A ground-state mean from energy bounds: a compass model in a field on an open chain of three sites

Each site has a spin ½ with Pauli matrices X, Y, Z, and a string is a product of these. Enclose ⟨O⟩ in any ground state, for
  (a) H = −Z₁Z₂ − X₂X₃ − 2X₁ − 2X₂ − 2X₃
    O = X₂X₃
  (b) H = −Z₁Z₂ − X₂X₃ − Z₁ − Z₂ − Z₃
    O = Z₁Z₂
  (c) H = −3Z₁Z₂ − 3X₂X₃ − Y₁ − Y₂ − Y₃
    O = Z₁Z₂

Bounds are rounded outwards (lower ones down, upper ones up). Percentages come from the rounded numbers as printed.

(a) For an upper bound, take these blocks side by side (unnormalized, with Z = 1 on ↑):
  5|↑↑⟩ + 4|↑↓⟩ + 4|↓↑⟩ + 5|↓↓⟩ on sites 1 and 2, with ⟨X₁⟩ = ⟨X₂⟩ = 40/41, ⟨Z₁Z₂⟩ = 9/41
  |↑⟩ + |↓⟩ on site 3, with ⟨X₃⟩ = 1
A term's mean is the product of its parts' means in the blocks. This gives ⟨H⟩ = −9/41 − 40/41 − 2·(40/41) − 2·(40/41) − 2 = −291/41 ≤ −7.0975.

If K = H + λO has ⟨K⟩ ≥ L in every state, then in a ground state λ⟨O⟩ is at least L minus the trial energy.

For λ = 1/2, K = −Z₁Z₂ − (1/2)X₂X₃ − 2X₁ − 2X₂ − 2X₃. On any set of mutually anticommuting strings P, Σ⟨P⟩² ≤ 1, because the operator Σ⟨P⟩P has the mean Σ⟨P⟩² and squares to that same number. These inequalities can be added with weights. The weighted sets
  4 × {Z₁Z₂, X₁}
  4 × {Z₁Z₂, X₂}
  4 × {X₃}
  1 × {Z₁Z₂, X₂X₃}
add up to 9⟨Z₁Z₂⟩² + ⟨X₂X₃⟩² + 4⟨X₁⟩² + 4⟨X₂⟩² + 4⟨X₃⟩² ≤ 13. By Cauchy–Schwarz, with each squared coupling divided by its coefficient in that sum,
  ⟨K⟩² ≤ 13·(1/9 + (1/4)/1 + 4/4 + 4/4 + 4/4) = 1573/36,
so ⟨O⟩ ≥ (−√(1573/36) + 7.0975)/(1/2) ≥ 0.974.

For λ = −1, K = −Z₁Z₂ − 2X₂X₃ − 2X₁ − 2X₂ − 2X₃. The weighted sets
  1 × {Z₁Z₂, X₁}
  1 × {Z₁Z₂, X₂}
  1 × {X₃}
  1 × {Z₁Z₂, X₂X₃}
add up to 3⟨Z₁Z₂⟩² + ⟨X₂X₃⟩² + ⟨X₁⟩² + ⟨X₂⟩² + ⟨X₃⟩² ≤ 4. By Cauchy–Schwarz,
  ⟨K⟩² ≤ 4·(1/3 + 4 + 4 + 4 + 4) = 196/3,
so ⟨O⟩ ≤ (√(196/3) − 7.0975) ≤ 0.986.

Hence 0.974 ≤ ⟨O⟩ ≤ 0.986, which is 0.60% of [−1, 1]. Numerically (uncertified) ⟨O⟩ ≈ 0.981.

(b) For an upper bound, take the state:
  6|↑↑↑⟩ + |↑↓↓⟩ on sites 1, 2 and 3, with ⟨Z₁⟩ = 1, ⟨Z₂⟩ = ⟨Z₃⟩ = ⟨Z₁Z₂⟩ = 35/37, ⟨X₂X₃⟩ = 12/37
This gives ⟨H⟩ = −35/37 − 12/37 − 1 − 35/37 − 35/37 = −154/37 ≤ −4.1621.

For λ = 1/2, K = −(1/2)Z₁Z₂ − X₂X₃ − Z₁ − Z₂ − Z₃. The weighted sets
  2 × {Z₁}
  1 × {Z₁Z₂, X₂X₃}
  2 × {X₂X₃, Z₂}
  2 × {X₂X₃, Z₃}
add up to ⟨Z₁Z₂⟩² + 5⟨X₂X₃⟩² + 2⟨Z₁⟩² + 2⟨Z₂⟩² + 2⟨Z₃⟩² ≤ 7. By Cauchy–Schwarz,
  ⟨K⟩² ≤ 7·((1/4)/1 + 1/5 + 1/2 + 1/2 + 1/2) = 273/20,
so ⟨O⟩ ≥ (−√(273/20) + 4.1621)/(1/2) ≥ 0.935.

For λ = −1/2, K = −(3/2)Z₁Z₂ − X₂X₃ − Z₁ − Z₂ − Z₃. The weighted sets
  2 × {Z₁}
  3 × {Z₁Z₂, X₂X₃}
  2 × {X₂X₃, Z₂}
  2 × {X₂X₃, Z₃}
add up to 3⟨Z₁Z₂⟩² + 7⟨X₂X₃⟩² + 2⟨Z₁⟩² + 2⟨Z₂⟩² + 2⟨Z₃⟩² ≤ 9. By Cauchy–Schwarz,
  ⟨K⟩² ≤ 9·((9/4)/3 + 1/7 + 1/2 + 1/2 + 1/2) = 603/28,
so ⟨O⟩ ≤ (√(603/28) − 4.1621)/(1/2) ≤ 0.958.

Hence 0.935 ≤ ⟨O⟩ ≤ 0.958, which is 1.2% of [−1, 1]. Numerically ⟨O⟩ ≈ 0.949.

(c) For an upper bound, take the state:
  −i|↑↑↑⟩ + 2|↑↑↓⟩ + |↑↓↑⟩ + i|↓↑↓⟩ + 2i|↓↓↑⟩ − |↓↓↓⟩ on sites 1, 2 and 3, with ⟨Y₁⟩ = ⟨Y₃⟩ = ⟨Z₁Z₂⟩ = ⟨X₂X₃⟩ = 2/3, ⟨Y₂⟩ = 1/3
This gives ⟨H⟩ = −3·(2/3) − 3·(2/3) − 2/3 − 1/3 − 2/3 = −17/3 ≤ −5.6666.

For λ = 3/2, K = −(3/2)Z₁Z₂ − 3X₂X₃ − Y₁ − Y₂ − Y₃. The weighted sets
  2 × {Z₁Z₂, Y₁}
  4 × {Z₁Z₂, X₂X₃, Y₂}
  3 × {X₂X₃, Y₃}
add up to 6⟨Z₁Z₂⟩² + 7⟨X₂X₃⟩² + 2⟨Y₁⟩² + 4⟨Y₂⟩² + 3⟨Y₃⟩² ≤ 9. By Cauchy–Schwarz,
  ⟨K⟩² ≤ 9·((9/4)/6 + 9/7 + 1/2 + 1/4 + 1/3) = 1383/56,
so ⟨O⟩ ≥ (−√(1383/56) + 17/3)/(3/2) ≥ 0.464.

For λ = −2, K = −5Z₁Z₂ − 3X₂X₃ − Y₁ − Y₂ − Y₃. The weighted sets
  3 × {Z₁Z₂, Y₁}
  7 × {Z₁Z₂, X₂X₃, Y₂}
  2 × {X₂X₃, Y₃}
add up to 10⟨Z₁Z₂⟩² + 9⟨X₂X₃⟩² + 3⟨Y₁⟩² + 7⟨Y₂⟩² + 2⟨Y₃⟩² ≤ 12. By Cauchy–Schwarz,
  ⟨K⟩² ≤ 12·(25/10 + 9/9 + 1/3 + 1/7 + 1/2) = 376/7,
so ⟨O⟩ ≤ (√(376/7) − 17/3)/2 ≤ 0.832.

Hence 0.464 ≤ ⟨O⟩ ≤ 0.832, which is 18% of [−1, 1]. Numerically ⟨O⟩ ≈ 0.640.